Free energy of a four-state model with exclusions on the square lattice

Each site of the infinite square lattice is in one of the states a, b, c, d. Nearest neighbours may not form the pairs ad, bc, cd or dd, in either order. The states have activities (1, 3, 2, 2). Bound κ = lim Z^(1/N), where Z sums these weights on a rectangle of N sites with free boundaries. The free energy per site is −kT ln κ.

Bounds are rounded outwards (lower ones down, upper ones up), and the gaps between them come from the printed numbers.

Let λₙ and μₙ be the growth factors of Z per row on an open strip and on a cylinder, with rows of n sites. Building Z column by column instead uses a matrix S that is symmetric, because the weights are mirror symmetric. Rayleigh's principle for S, with half of a strip as trial vector, gives κ^(n−m) ≥ λₙ/λₘ for odd m < n, and tr Sⁿ gives κⁿ ≤ μₙ for even n (Calkin–Wilf).

Each growth factor is the top eigenvalue of a transfer matrix T. Rows equivalent under spatial symmetry form one class. Entry (i, j) sums the weights of all rows of class j that can follow one of class i. Rows that are forbidden, or that nothing can follow, are left out.

Strip of 1, on a, b, c, d: T = [1 3 2 0; 1 3 0 2; 1 0 2 0; 0 3 0 0] has the characteristic factor x³ − 6x² + 24, so λ₁ ≈ 5.0642.
Strip of 2, on aa, ab, ac, bb, bd, cc: T = [1 6 4 9 0 4; 1 6 2 9 6 0; 1 3 4 0 0 4; 1 6 0 9 12 0; 0 3 0 9 6 0; 1 0 4 0 0 4] maps (182, 221, 49, 264, 180, 20) to (4160, 5062, 1121, 6044, 4119, 458), so 4160/182 ≤ λ₂ ≤ 5062/221. Numerically, λ₂ ≈ 22.892. Closing it changes nothing, so μ₂ = λ₂.
Strip of 3, on aaa, aab, aac, aba, abb, abd, aca, acc, bab, bac, bbb, bbd, bdb, cac, ccc, dbd: T = [1 6 4 3 18 0 2 8 9 12 27 0 0 4 8 0; 1 6 2 3 18 6 2 4 9 6 27 18 0 0 0 0; 1 3 4 3 9 0 2 8 0 6 0 0 0 4 8 0; 1 6 4 3 18 0 0 0 9 12 27 0 18 4 0 0; 1 6 2 3 18 6 0 0 9 6 27 18 18 0 0 0; 0 3 0 0 9 0 0 0 9 6 27 0 18 0 0 0; 1 6 4 0 0 0 2 8 9 12 0 0 0 4 8 0; 1 3 4 0 0 0 2 8 0 6 0 0 0 4 8 0; 1 6 0 3 18 12 2 0 9 0 27 36 0 0 0 12; 1 3 2 3 9 6 2 4 0 6 0 0 0 0 0 0; 1 6 0 3 18 12 0 0 9 0 27 36 18 0 0 12; 0 3 0 0 9 0 0 0 9 0 27 18 18 0 0 0; 0 0 0 3 18 12 0 0 0 0 27 36 0 0 0 12; 1 0 4 3 0 0 2 8 0 0 0 0 0 4 8 0; 1 0 4 0 0 0 2 8 0 0 0 0 0 4 8 0; 0 0 0 0 0 0 0 0 9 0 27 0 18 0 0 0] maps (56, 69, 14, 68, 81, 55, 15, 5, 87, 16, 99, 65, 75, 4, 2, 45) to (5938, 7262, 1450, 7202, 8562, 5838, 1603, 517, 9158, 1700, 10478, 6912, 7875, 418, 214, 4806), so 517/5 ≤ λ₃ ≤ 214/2. Numerically, λ₃ ≈ 105.78.
Cylinder of 3, on aaa, aab, aac, abb, acc, bbb, bbd, ccc: T = [1 9 6 27 12 27 0 8; 1 9 4 27 4 27 18 0; 1 6 6 9 12 0 0 8; 1 9 2 27 0 27 36 0; 1 3 6 0 12 0 0 8; 1 9 0 27 0 27 54 0; 0 3 0 18 0 27 36 0; 1 0 6 0 12 0 0 8] maps (107, 129, 26, 152, 8, 175, 128, 4) to (10381, 12537, 2533, 14757, 778, 17009, 12456, 391), so 10381/107 ≤ μ₃ ≤ 391/4. Numerically, μ₃ ≈ 97.208.
Cylinder of 4, on aaaa, aaab, aaac, aabb, aacc, abab, abac, abbb, abdb, acac, accc, bbbb, bbbd, bdbd, cccc: T = [1 12 8 36 16 18 24 108 0 8 32 81 0 0 16; 1 12 6 36 8 18 18 108 18 4 8 81 54 0 0; 1 9 8 18 16 9 18 27 0 8 32 0 0 0 16; 1 12 4 36 4 18 12 108 36 0 0 81 108 0 0; 1 6 8 9 16 0 12 0 0 8 32 0 0 0 16; 1 12 4 36 0 18 12 108 36 4 0 81 108 36 0; 1 9 6 18 8 9 18 27 18 4 8 0 0 0 0; 1 12 2 36 0 18 6 108 54 0 0 81 162 36 0; 0 3 0 18 0 9 6 81 36 0 0 81 108 36 0; 1 6 8 0 16 9 12 0 0 8 32 0 0 0 16; 1 3 8 0 16 0 6 0 0 8 32 0 0 0 16; 1 12 0 36 0 18 0 108 72 0 0 81 216 72 0; 0 3 0 18 0 9 0 81 36 0 0 81 162 36 0; 0 0 0 0 0 9 0 54 36 0 0 81 108 36 0; 1 0 8 0 16 0 0 0 0 8 32 0 0 0 16], so μ₄ ≈ 459.57.

Each eigenvalue lies between a Rayleigh quotient and the largest ratio (Tv)ᵢ/vᵢ of a positive vector (Collatz–Wielandt), and what follows uses those enclosures unrounded, or the exact values. The table takes the best m, and gives the least gap so far in ln κ over the estimated entropy, Δ ≈ 0.62 per site. The time at n = 5 includes finding μ₅.
n | m | κ ≥ | κ ≤ | gap/Δ | time
2 | 1 | 4.5204 | 4.7846 | 9.2% | <0.01 s
3 | 1 | 4.5704 | – | 7.4% | <0.01 s
4 | 3 | 4.6222 | 4.6301 | 0.28% | <0.01 s
5 | 3 | 4.6226 | – | 0.26% | 0.02 s
6 | 5 | 4.62297 | 4.62356 | 0.021% | 0.06 s
7 | 5 | 4.62297 | – | 0.021% | 0.06 s
8 | 7 | 4.622982 | 4.623041 | 0.0021% | 2 s
9 | 7 | 4.622982 | – | 0.0021% | 1 s

Parity matters here: μ₃^(1/3) = 4.598 is below κ. The trial vector may also weight the states a, b, c, d along each side of the strip: (5, 6, 1, 4) lifts √(λ₃/λ₁) from 4.5704 to 4.6214, and (6, 7, 2, 5) lifts √(λ₅/λ₃) from 4.622625 to 4.622971.

Altogether 4.622982 ≤ κ ≤ 4.623041, so 1.531039 ≤ ln κ ≤ 1.531053. With all weights raised to the powers 1 ∓ 0.01, μ₈ gives κ ≤ 4.581227 and κ ≤ 4.665302. As ln κ is convex in that power, chords to κ ≥ 4.622982 bound its slope, the mean log weight per site: 0.9073 ≤ ⟨ln w⟩ ≤ 0.9113. So the entropy has 0.6197 ≤ ln κ − ⟨ln w⟩ ≤ 0.6238.